A one-dimensional cluster ABCD with contact forces

The real line holds one particle A of mass 3, one particle B of mass 1, one particle C of mass 3 and one particle D of mass 5. H = Σpᵢ²/2mᵢ + Σgᵢⱼδ(xᵢ − xⱼ) over six pairs (ħ = 1), where g(AB) = −1, g(AC) = −1, g(AD) = 0, g(BC) = −1, g(BD) = −1 and g(CD) = −3. Is ABCD stable, and where is the bottom E of its spectrum?

Decimal bounds, including those on the margin of stability, are rounded outwards (lower ones down, upper ones up). Percentages come from the printed bounds.

A pair of reduced mass μ has the cusp exp(−κ|x|), with κ = −μg: κ(AB) = 1 × 3/4 = 3/4, κ(AC) = 1 × 3/2 = 3/2, κ(AD) = 0 × 15/8 = 0, κ(BC) = 1 × 3/4 = 3/4, κ(BD) = 1 × 5/6 = 5/6 and κ(CD) = 3 × 15/8 = 45/8. So AB is bound at −½ × 3/4 × 1 = −3/8, AC is bound at −½ × 3/2 × 1 = −3/4, BC is bound at −½ × 3/4 × 1 = −3/8, BD is bound at −½ × 5/6 × 1 = −5/12 and CD is bound at −½ × 45/8 × 3 = −135/16.

Hall–Post: the internal kinetic energy is the sum of the pairs' relative ones with weights (mᵢ + mⱼ)/12, and each weight divides that pair's energy. That gives E ≥ −(3/8)/(1/3) − (3/4)/(1/2) − (3/8)/(1/3) − (5/12)/(1/2) − (135/16)/(2/3) = −1655/96 ≥ −17.2396.

Barta: E is at least the least Hψ/ψ of any positive ψ. The product ψ of the six cusps cancels every δ, and decays in each gap at the rate a = Σκ of the pairs spanning it. With vᵢ = −∂ᵢ ln ψ/mᵢ, the twelve orderings up to reflection have
ordering | a | v | Hψ/ψ = −Σ½mv² | probability, rounded to sum to 1
ABCD | 9/4, 37/12, 155/24 | −3/4, −5/6, −9/8, 31/24 | −697/96 | 0.1354
ABDC | 9/4, 37/12, 63/8 | −3/4, −5/6, −23/24, 21/8 | −1327/96 | 0.1111
ACBD | 9/4, 57/8, 155/24 | −3/4, −13/8, 2/3, 31/24 | −883/96 | 0.0586
ACDB | 9/4, 57/8, 7/3 | −3/4, −13/8, 23/24, 7/3 | −943/96 | 0.1622
ADBC | 9/4, 209/24, 63/8 | −3/4, −31/24, 5/6, 21/8 | −1507/96 | 0.0393
ADCB | 9/4, 209/24, 7/3 | −3/4, −31/24, 17/8, 7/3 | −1393/96 | 0.1327
BACD | 7/3, 37/12, 155/24 | −7/3, −1/4, −9/8, 31/24 | −853/96 | 0.1306
BADC | 7/3, 37/12, 63/8 | −7/3, −1/4, −23/24, 21/8 | −1483/96 | 0.1071
BCAD | 7/3, 209/24, 155/24 | −7/3, −17/8, 3/4, 31/24 | −1393/96 | 0.0462
BDAC | 7/3, 57/8, 63/8 | −7/3, −23/24, −1/4, 21/8 | −1483/96 | 0.0463
CABD | 63/8, 57/8, 155/24 | −21/8, 1/4, 2/3, 31/24 | −1423/96 | 0.0168
CBAD | 63/8, 209/24, 155/24 | −21/8, −5/6, 3/4, 31/24 | −1507/96 | 0.0137
The least value, in ADBC and CBAD, proves E ≥ −1507/96 ≥ −15.6980. The probabilities go as 1/Πa, and averaging with their unrounded values gives E ≤ −11.8581.

The v need not be a gradient. Squaring ∂ᵢ + mᵢvᵢ proves E ≥ −max Σ½mv² whenever the separation speeds of two neighbours, before and after their exchange, add up to at least −2g: 2 for AB, 2 for AC, 0 for AD, 2 for BC, 2 for BD and 6 for CD. The optimum rounds to this, with v reversed and negated in mirror images.
ordering | v | Σ½mv²
ABCD | −1.23, −1.04, −1.23, 1.69 | 12.21975
ABDC | −1.1, −0.94, −0.63, 2.45 | 12.2528
ACBD | −1.21, −1.58, 0.61, 1.56 | 12.2108
ACDB | −1.06, −1.71, 1.2, 2.25 | 12.2028
ADBC | −0.75, −1.08, 0.61, 2.34 | 12.1592
ADCB | −0.77, −1.15, 1.94, 2.21 | 12.28305
BACD | −2.41, −0.6, −1.27, 1.6 | 12.2634
BADC | −2.14, −0.3, −0.79, 2.34 | 12.19845
BCAD | −2.28, −1.91, 0.76, 1.14 | 12.18675
BDAC | −2.12, −0.8, −0.31, 2.34 | 12.20475
CABD | −2.33, 0.04, 0.57, 1.25 | 12.21445
CBAD | −2.34, −0.71, 0.76, 1.09 | 12.3021
In ADCB, for instance, AD has −0.38 + 0.38 = 0 with DACB, DC has 3.09 + 2.91 = 6 with ACDB and CB has 0.27 + 1.73 = 2 with ADBC. Hence E ≥ −12.3021.

For an upper bound, let the rate in a gap depend freely on the two groups that it separates: a = 2.8 for A–BCD, 2.3 for B–ACD, 7.4 for C–ABD, 7.3 for D–ABC, 3.7 for AB–CD, 7.7 for AC–BD and 8.3 for AD–BC.
ordering | probability | v | Σ½mv² | contacts Σga
ABCD | 0.1027 | −14/15, −0.9, −1.2, 1.46 | 9.201 | −2.8 − 3.7 − 21.9 = −28.4
ABDC | 0.1013 | −14/15, −0.9, −0.74, 37/15 | 12.21 | −2.8 − 3.7 − 22.2 = −28.7
ACBD | 0.0494 | −14/15, −49/30, 0.4, 1.46 | 10.72 | −2.8 − 7.7 − 7.3 = −17.8
ACDB | 0.1567 | −14/15, −49/30, 1.08, 2.3 | 10.87 | −2.8 − 23.1 − 2.3 = −28.2
ADBC | 0.0452 | −14/15, −1.1, 0.9, 37/15 | 13.86 | −8.3 − 7.4 = −15.7
ADCB | 0.1453 | −14/15, −1.1, 2, 2.3 | 12.98 | −24.9 − 2.3 = −27.2
BACD | 0.1250 | −2.3, −7/15, −1.2, 1.46 | 10.46 | −2.3 − 3.7 − 21.9 = −27.9
BADC | 0.1234 | −2.3, −7/15, −0.74, 37/15 | 13.47 | −2.3 − 22.2 = −24.5
BCAD | 0.0557 | −2.3, −2, 1/3, 1.46 | 14.14 | −2.3 − 8.3 = −10.6
BDAC | 0.0593 | −2.3, −1.08, 0.1, 37/15 | 14.70 | −2.3 − 7.4 = −9.7
CABD | 0.0187 | −37/15, −0.1, 0.4, 1.46 | 14.55 | −7.4 − 7.7 − 7.3 = −22.4
CBAD | 0.0173 | −37/15, −0.9, 1/3, 1.46 | 15.03 | −7.4 − 8.3 = −15.7
The unrounded entries give E ≤ −12.0640, and sums of 3, 8 and 24 such functions give −12.0980, −12.1174 and −12.1233 (0.57 s).

Against E ≤ −12.1233, relative gaps are 42% for Hall–Post, 29% for Barta and 0.86% for the unrounded v, whose bound is −12.2274 (10 ms). Uncertified, the optimum's multipliers (and the trial state) give probability 0.152 (0.156) to ACDB, 0.157 (0.150) to ADCB and 0.136 (0.126) to BADC, the trial state's three likeliest orderings, while ⟨δ⟩ is 1.48 (1.44) for AB, 2.29 (2.15) for AC, 1.77 (1.90) for AD, 1.72 (1.68) for BC, 1.73 (1.72) for BD and 5.75 (5.74) for CD.

The same bound on the fragments gives thresholds of at least −9.9872 for A + BCD, at least −9.4785 for B + ACD, −141/16 for AB + CD, at least −1.9728 for D + ABC, −7/6 for AC + BD, at least −0.9817 for C + ABD and −3/8 for AD + BC. So ABCD is stable, by at least 2.1361, or about 18% of |E|.